A ground-state bootstrap for a spin-½ chain with XYY, YYX, XZ, ZX and Z terms

Each site n ∈ ℤ has a spin ½, with Pauli matrices Xₙ, Yₙ, Zₙ, and

H = Σₙ [−XₙYₙ₊₁Yₙ₊₂ − YₙYₙ₊₁Xₙ₊₂ − 0.25 (XₙZₙ₊₁ + ZₙXₙ₊₁) − 1.5 Zₙ].

Without a trial state, bound ⟨XₙYₙ₊₁Yₙ₊₂⟩ and the energy per site, e, in every translation-invariant ground state.

Bounds are rounded outwards (lower ones down, upper ones up). Widths and percentages come from the printed bounds.

A ground state is stationary and no local operator A can lower its energy, so ⟨[H, A]⟩ = 0 and ⟨A†[H, A]⟩ ≥ 0. Here

[H, Xₙ] = 2i(−1.5Yₙ − 0.25Xₙ₋₁Yₙ − 0.25YₙXₙ₊₁ + Xₙ₋₂Yₙ₋₁Zₙ + Xₙ₋₁ZₙYₙ₊₁ + Yₙ₋₁ZₙXₙ₊₁ + ZₙYₙ₊₁Xₙ₊₂),
[H, Yₙ] = 2i(1.5Xₙ + 0.25Xₙ₋₁Xₙ − 0.25Zₙ₋₁Zₙ + 0.25XₙXₙ₊₁ − 0.25ZₙZₙ₊₁ − Yₙ₋₂Yₙ₋₁Zₙ − ZₙYₙ₊₁Yₙ₊₂),
[H, Zₙ] = 2i(0.25Zₙ₋₁Yₙ + 0.25YₙZₙ₊₁ − Xₙ₋₂Yₙ₋₁Xₙ + Yₙ₋₂Yₙ₋₁Yₙ − Xₙ₋₁XₙYₙ₊₁ − Yₙ₋₁XₙXₙ₊₁ − XₙYₙ₊₁Xₙ₊₂ + YₙYₙ₊₁Yₙ₊₂).

A semidefinite program over locally translation-invariant density matrices on four spins gives only ⟨XₙYₙ₊₁Yₙ₊₂⟩ ≥ −0.708. Each line adds one equation, or the real part of one inequality, rescaled and with its strings translated to the origin. It was picked for its gain and brevity, from up to 12 violated ones tried at that step. Its value at the previous optimum and the program's new bound follow.
- A = 3X₁Z₂ + iY₁Z₂: ⟨6X₁ − 60Z₁ − 21X₁Z₂ − Z₁X₂ − 116X₁Y₂Y₃ − 52Y₁Y₂X₃ + 6Z₁X₂Z₃ + 24Z₁X₂Y₃Y₄ + 24Z₁Y₂Y₃X₄⟩ ≤ −36 (was 82.02), and now ⟨XₙYₙ₊₁Yₙ₊₂⟩ ≥ −0.254.
- A = X₁ + iY₁: ⟨4X₁ − 12Z₁ − 3X₁Z₂ − 3Z₁X₂ − 12X₁Y₂Y₃ − 12Y₁Y₂X₃⟩ ≤ −12 (was −6.85), and now ⟨XₙYₙ₊₁Yₙ₊₂⟩ ≥ −0.114.
- A = 2X₁Z₂ + iY₁Z₂: ⟨4X₁ − 30Z₁ − 11X₁Z₂ − Z₁X₂ − 56X₁Y₂Y₃ − 32Y₁Y₂X₃ + 4Z₁X₂Z₃ + 16Z₁X₂Y₃Y₄ + 16Z₁Y₂Y₃X₄⟩ ≤ −24 (was −21.67), and now ⟨XₙYₙ₊₁Yₙ₊₂⟩ ≥ −0.106.
- A = Z₁Y₂: ⟨Z₁ + 4X₁X₂ − 6Z₁X₂ + 4X₁X₃ − 4Y₁Y₃ − Z₁X₂X₃ − Z₁Y₂Y₃ + Z₁Z₂Z₃ + 4X₁Y₂X₃Y₄ − 4Y₁Y₂Y₃Y₄ + 4Z₁Z₂Y₃Y₄⟩ = 0 (was 1.32), and now ⟨XₙYₙ₊₁Yₙ₊₂⟩ ≥ −0.100.

Starting afresh from e ≤ 2.037:
- A = 2X₁X₂ + iY₁X₂: ⟨8X₁ − 60Z₁ − 9X₁Z₂ − 11Z₁X₂ + 24Z₁Z₂ − 36X₁Y₂Y₃ − 44Y₁Y₂X₃ + 4Z₁Z₂X₃ + 16Z₁Y₂Y₃X₄⟩ ≤ −24 (was 104.45), and now e ≤ 0.132.
- A = X₁ + 2iY₁: ⟨8X₁ − 30Z₁ − 9X₁Z₂ − 9Z₁X₂ − 24X₁Y₂Y₃ − 24Y₁Y₂X₃⟩ ≤ −24 (was 2.77), and now e ≤ −0.672.
- A = X₁Y₂: ⟨X₁ + 6X₁X₂ + 4X₁Z₂ − 6Y₁Y₂ + 4Z₁X₃ + X₁X₂X₃ − X₁Y₂Y₃ − X₁Z₂Z₃ + 4X₁Y₂Z₃Y₄ − 4X₁Z₂Y₃Y₄⟩ = 0 (was 6.56), and now e ≤ −0.744.
The short conditions tried left ⟨XₙYₙ₊₁Yₙ₊₂⟩ ≤ 0.708 almost or wholly unchanged.

The state may be averaged over complex conjugation and over the Pauli strings that commute with H, which settles many equations. With the remaining ones that fit the window (for single strings A within it), and the inequalities of all A on k adjacent spins, the bounds are as follows. Widths are those of e, relative to the estimate |e| ≈ 1.95642 from the trial state below.

spins | k | equations | ⟨XₙYₙ₊₁Yₙ₊₂⟩ | e | width / |e| | time
3 | 1 | 1 | −0.244 to 1 | −2.549 to −0.641 | 98% | 0.08 s
4 | 2 | 5 | 0.042 to 0.706 | −2.016 to −0.966 | 54% | 0.1 s
5 | 3 | 22 | 0.268 to 0.431 | −1.973 to −1.509 | 24% | 2 s
6 | 3 | 94 | 0.283 to 0.381 | −1.973 to −1.641 | 17% | 25 s

A matrix-product state of bond dimension 32 has ⟨XₙYₙ₊₁Yₙ₊₂⟩ = 0.3198 and proves e ≤ −1.95642. On five spins:

conditions | ⟨XₙYₙ₊₁Yₙ₊₂⟩
equations only | −0.557 to 0.558
equations, k = 1 | 0.002 to 0.535
equations, k = 2 | 0.111 to 0.526
equations, k = 3 | 0.268 to 0.431
e ≤ −1.95642 only | 0.283 to 0.399
equations, k = 3, e ≤ −1.95642 | 0.316 to 0.352

The interval from commutators, of width 0.163, is 1.4 times wider than the one from the trial energy, of width 0.116. On five spins positivity alone gives e ≥ −1.973, and commutators add nothing to these digits. Without a trial state, the best bounds are 0.283 ≤ ⟨XₙYₙ₊₁Yₙ₊₂⟩ ≤ 0.381 and −1.973 ≤ e ≤ −1.641. They come from the first table's row for six spins. The programs' certificates are not printed.